An exotic atom with two K⁻, one π⁻ and one μ⁻ around a charge 4

Two K⁻, one π⁻ and one μ⁻, with masses rounded to 14/3, 4/3 and 1, move in the continuum around a fixed point charge, with Coulomb forces alone: H = Σ (pᵢ²/(2mᵢ) − 4/rᵢ) + Σ 1/rᵢⱼ. The K⁻ are bosons. Bound the lowest energy E.

Final and intermediate bounds are rounded outwards (lower ones down, upper ones up). Gaps come from the printed bounds.

1. No repulsion. The 1s orbitals have exponents 56/3, 16/3 and 4 and energies −112/3, −32/3 and −8, so E ≥ −2·(112/3) − 32/3 − 8 = −280/3 ≥ −93.34.

2. Pair projections. By Cauchy–Schwarz, 1/rᵢⱼ is at least 1/⟨rᵢⱼ⟩ times the projector on both being in 1s. For 1s exponents a and b, ⟨r⟩ = 3/(2a) + 3/(2b) − (3a² + 7ab + 3b²)/(2(a + b)³). With lengths in units of 1/4:
K⁻K⁻: ⟨r⟩ = 35/(16·(14/3)) ≤ 0.4688, and 4/0.4688 ≥ 8.532
K⁻π⁻: ⟨r⟩ = 3/(28/3) + 3/(8/3) − (3·(14/3)² + 7·(14/3)·(4/3) + 3·(4/3)²)/(2·6³) ≤ 1.183, and 4/1.183 ≥ 3.381
K⁻μ⁻: ⟨r⟩ = 3/(28/3) + 3/2 − (3·(14/3)² + 7·(14/3) + 3·1²)/(2·(17/3)³) ≤ 1.544, and 4/1.544 ≥ 2.590
π⁻μ⁻: ⟨r⟩ = 3/(8/3) + 3/2 − (3·(4/3)² + 7·(4/3) + 3·1²)/(2·(7/3)³) ≤ 1.930, and 4/1.930 ≥ 2.072
Leaving 1s costs at least 28 for K⁻, 8 for π⁻ and 6 for μ⁻. The projectors commute, so it's enough to list the extra energy by how many of each species stay in 1s:
(2, 1, 1): 8.532 + 2·3.381 + 2·2.590 + 2.072 = 22.546
(2, 1, 0): 6 + 8.532 + 2·3.381 = 21.294
(2, 0, 1): 8 + 8.532 + 2·2.590 = 21.712
(2, 0, 0): 8 + 6 + 8.532 = 22.532
(1, 1, 1): 28 + 3.381 + 2.590 + 2.072 = 36.043
In all other cases the excitations alone cost more than the first row. The least is at (2, 1, 0), so E ≥ −280/3 + 21.294 ≥ −72.04.

3. A trial state. The orbital e^(−ar) has ⟨p²⟩ = a² and ⟨1/r⟩ = a, and repels e^(−br) by ab(a² + 3ab + b²)/(a + b)³. Use e^(−17r) for K⁻, e^(−3r) for π⁻ and e^(−1.5r) for μ⁻.
K⁻: 17²/(28/3) − 4·17 ≤ −37.03
π⁻: 3²/(8/3) − 4·3 ≤ −8.62
μ⁻: 1.5²/2 − 4·1.5 ≤ −4.87
K⁻K⁻: ⟨1/r⟩ = 5·17/8 = 10.625
K⁻π⁻: ⟨1/r⟩ = 17·3·(17² + 3·17·3 + 3²)/20³ ≤ 2.876
K⁻μ⁻: ⟨1/r⟩ = 17·1.5·(17² + 3·17·1.5 + 1.5²)/18.5³ ≤ 1.482
π⁻μ⁻: ⟨1/r⟩ = 3·1.5·(3² + 3·3·1.5 + 1.5²)/4.5³ ≤ 1.223
E ≤ −2·37.03 − 8.62 − 4.87 + 10.625 + 2·2.876 + 2·1.482 + 1.223 ≤ −66.98.

Result: −72.04 ≤ E ≤ −66.98. The gap is 19.2% of the trial energy's rise above step 1, 26.36. The trial orbitals correspond to charges of about 3.64 for K⁻, 2.25 for π⁻ and 1.50 for μ⁻. Step 2 is limited by the escape of one μ⁻ from 1s, which saves 1.252 against (2, 1, 1).

Second case. Two K⁻, one π⁻ and one μ⁻, with masses rounded to 14/3, 4/3 and 1, move in the continuum around a fixed point charge, with Coulomb forces alone: H = Σ (pᵢ²/(2mᵢ) − 12/rᵢ) + Σ 1/rᵢⱼ.

1. No repulsion. The 1s orbitals have exponents 56, 16 and 12 and energies −336, −96 and −72, so E ≥ −2·336 − 96 − 72 = −840.

2. Pair projections. With lengths in units of 1/12:
K⁻K⁻: ⟨r⟩ = 35/(16·(14/3)) ≤ 0.4688, and 12/0.4688 ≥ 25.59
K⁻π⁻: ⟨r⟩ = 3/(28/3) + 3/(8/3) − (3·(14/3)² + 7·(14/3)·(4/3) + 3·(4/3)²)/(2·6³) ≤ 1.183, and 12/1.183 ≥ 10.14
K⁻μ⁻: ⟨r⟩ = 3/(28/3) + 3/2 − (3·(14/3)² + 7·(14/3) + 3·1²)/(2·(17/3)³) ≤ 1.544, and 12/1.544 ≥ 7.77
π⁻μ⁻: ⟨r⟩ = 3/(8/3) + 3/2 − (3·(4/3)² + 7·(4/3) + 3·1²)/(2·(7/3)³) ≤ 1.930, and 12/1.930 ≥ 6.21
Leaving 1s costs at least 252 for K⁻, 72 for π⁻ and 54 for μ⁻.
(2, 1, 1): 25.59 + 2·10.14 + 2·7.77 + 6.21 = 67.62
(2, 1, 0): 54 + 25.59 + 2·10.14 = 99.87
(2, 0, 1): 72 + 25.59 + 2·7.77 = 113.13
(1, 1, 1): 252 + 10.14 + 7.77 + 6.21 = 276.12
In all other cases the excitations alone cost more than the first row. The least is at (2, 1, 1), so E ≥ −840 + 67.62 ≥ −772.4.

3. A trial state. Use e^(−54r) for K⁻, e^(−14r) for π⁻ and e^(−10r) for μ⁻.
K⁻: 54²/(28/3) − 12·54 ≤ −335.5
π⁻: 14²/(8/3) − 12·14 = −94.5
μ⁻: 10²/2 − 12·10 = −70
K⁻K⁻: ⟨1/r⟩ = 5·54/8 = 33.75
K⁻π⁻: ⟨1/r⟩ = 54·14·(54² + 3·54·14 + 14²)/68³ ≤ 12.94
K⁻μ⁻: ⟨1/r⟩ = 54·10·(54² + 3·54·10 + 10²)/64³ ≤ 9.55
π⁻μ⁻: ⟨1/r⟩ = 14·10·(14² + 3·14·10 + 10²)/24³ ≤ 7.26
E ≤ −2·335.5 − 94.5 − 70 + 33.75 + 2·12.94 + 2·9.55 + 7.26 ≤ −749.5.

Result: −772.4 ≤ E ≤ −749.5. The gap is 25.3% of the trial energy's rise above step 1, 90.5. The trial orbitals correspond to charges of about 11.6 for K⁻, 10.5 for π⁻ and 10.0 for μ⁻.

Third case. Two K⁻, one π⁻ and one μ⁻, with masses rounded to 14/3, 4/3 and 1, move in the continuum around a fixed point charge, with Coulomb forces alone: H = Σ (pᵢ²/(2mᵢ) − 20/rᵢ) + Σ 1/rᵢⱼ.

1. No repulsion. The 1s orbitals have exponents 280/3, 80/3 and 20 and energies −2800/3, −800/3 and −200, so E ≥ −2·(2800/3) − 800/3 − 200 = −7000/3 ≥ −2333.4.

2. Pair projections. With lengths in units of 1/20:
K⁻K⁻: ⟨r⟩ = 35/(16·(14/3)) ≤ 0.4688, and 20/0.4688 ≥ 42.66
K⁻π⁻: ⟨r⟩ = 3/(28/3) + 3/(8/3) − (3·(14/3)² + 7·(14/3)·(4/3) + 3·(4/3)²)/(2·6³) ≤ 1.183, and 20/1.183 ≥ 16.90
K⁻μ⁻: ⟨r⟩ = 3/(28/3) + 3/2 − (3·(14/3)² + 7·(14/3) + 3·1²)/(2·(17/3)³) ≤ 1.544, and 20/1.544 ≥ 12.95
π⁻μ⁻: ⟨r⟩ = 3/(8/3) + 3/2 − (3·(4/3)² + 7·(4/3) + 3·1²)/(2·(7/3)³) ≤ 1.930, and 20/1.930 ≥ 10.36
Leaving 1s costs at least 700 for K⁻, 200 for π⁻ and 150 for μ⁻.
(2, 1, 1): 42.66 + 2·16.90 + 2·12.95 + 10.36 = 112.72
(2, 1, 0): 150 + 42.66 + 2·16.90 = 226.46
(2, 0, 1): 200 + 42.66 + 2·12.95 = 268.56
(1, 1, 1): 700 + 16.90 + 12.95 + 10.36 = 740.21
In all other cases the excitations alone cost more than the first row. The least is at (2, 1, 1), so E ≥ −7000/3 + 112.72 = −166546/75 ≥ −2220.7.

3. A trial state. Use e^(−92r) for K⁻, e^(−24r) for π⁻ and e^(−18r) for μ⁻.
K⁻: 92²/(28/3) − 20·92 ≤ −933.1
π⁻: 24²/(8/3) − 20·24 = −264
μ⁻: 18²/2 − 20·18 = −198
K⁻K⁻: ⟨1/r⟩ = 5·92/8 = 57.5
K⁻π⁻: ⟨1/r⟩ = 92·24·(92² + 3·92·24 + 24²)/116³ ≤ 22.16
K⁻μ⁻: ⟨1/r⟩ = 92·18·(92² + 3·92·18 + 18²)/110³ ≤ 17.12
π⁻μ⁻: ⟨1/r⟩ = 24·18·(24² + 3·24·18 + 18²)/42³ ≤ 12.81
E ≤ −2·933.1 − 264 − 198 + 57.5 + 2·22.16 + 2·17.12 + 12.81 ≤ −2179.3.

Result: −2220.7 ≤ E ≤ −2179.3. The gap is 26.9% of the trial energy's rise above step 1, 154.1. The trial orbitals correspond to charges of about 19.7 for K⁻, 18.0 for π⁻ and 18.0 for μ⁻. Each particle outside 1s adds at least 113 in step 2, where (2, 1, 0) is the cheapest of all cases, so their mean number in the ground state is at most 41.4/113 ≤ 0.37.